The spin of four strongly repelling electrons on a 3×3 torus

The nine sites have one orbital each, and the 18 bonds are 1–2–3, 4–5–6, 7–8–9, 1–3, 1–4, 1–7, 2–5, 2–8, 3–6, 3–9, 4–6, 4–7, 5–8, 6–9 and 7–9. The Hamiltonian is H = −t Σ hᵢⱼ + U Σ nᵢ↑nᵢ↓, where hᵢⱼ = Σσ (c†ᵢσ cⱼσ + h.c.) hops along a bond. Here t = −1, so energies are in units of |t|.

This finite Hubbard model holds four electrons, and E(S) is its lowest energy with total spin S. Which spin does the ground state have at large U, and from which U on can that be proved?

Each U that suffices for the proof is rounded up (after a tiny safety margin that can shift even round values).

The one-electron levels are −2 (four times), 1 (four times) and 4. The fully polarized state fills the lowest four, for an energy of −8.0000 at any U. Let T be the hopping, P project on states with no doubly occupied site, and Q = 1 − P. At U = ∞ only PTP is left.

S | multiplets in P | in Q | lowest of T | lowest of PTP
0 | 252 | 288 | −8.0000 | −7.1945
1 | 378 | 252 | −8.0000 | −7.1315
2 | 126 | 0 | −8.0000 | −8.0000

The quintet wins at U = ∞, and since that state feels no repulsion, its energy E* ≈ −8.0000 is an upper bound at every U. For another spin, let γ be the height of PTP above E*, and κ the depth of T below E*, so that Q(H − E*)Q ≥ U − κ. With B = QTP, the Schur complement shows that this spin lies above E* once U > κ + ‖B(PTP − E*)⁻¹B†‖, and more crudely once U > κ + ‖B‖²/γ. For S = 0 the crude value is about 0.0000 + 27.48/0.8055. Keeping all of QHQ gives the exact U at which the spin passes E*. Each value is rounded up and verified (0.5 s in all), and covers every larger U.

S | κ | γ | ‖B‖² | U that suffices: crude | with the resolvent | with all of QHQ
0 | 0.0000 | 0.8055 | 27.48 | 34.2 | 4.01 | 0.01
1 | 0.0000 | 0.8685 | 18.60 | 21.5 | 3.86 | 0.01

So the ground state is a quintet for every U ≥ 0.01. The four electrons all fit in the lowest, degenerate level, so κ = 0 and reversing a spin can gain no hopping energy. Each other spin starts at or above E* and is concave in U, so it lies above E* for every U > 0. This is flat-band ferromagnetism. Uncertified values of E(S) − E*, for the spins that depend on U, are:

U | S = 0 | S = 1
0.5 | 0.098 | 0.101
1 | 0.176 | 0.184
2 | 0.289 | 0.311
5 | 0.471 | 0.518
10 | 0.595 | 0.655

Other electron numbers N < 9 go the same way, where no spin has over 2600 multiplets. Near ties at U = ∞ are left undecided.

N | E* | other S | κ | γ | ‖B‖² | U with the resolvent | with all of QHQ
2 | −4.000 (S = 0 or 1, within 0.01) | – | – | – | – | – | –
3 | −6.0000 (S = 3/2) | 1/2 | 0.0000 | 0.4143 | 17.21 | 4.01 | 0.01
5 | −7.7421 (S = 3/2) | 1/2 | 2.2579 | 0.2773 | 27.69 | 31.6 | 26.6
5 | the same | 5/2 | −0.7421 | 0.7421 | 0.00 | 0 | 0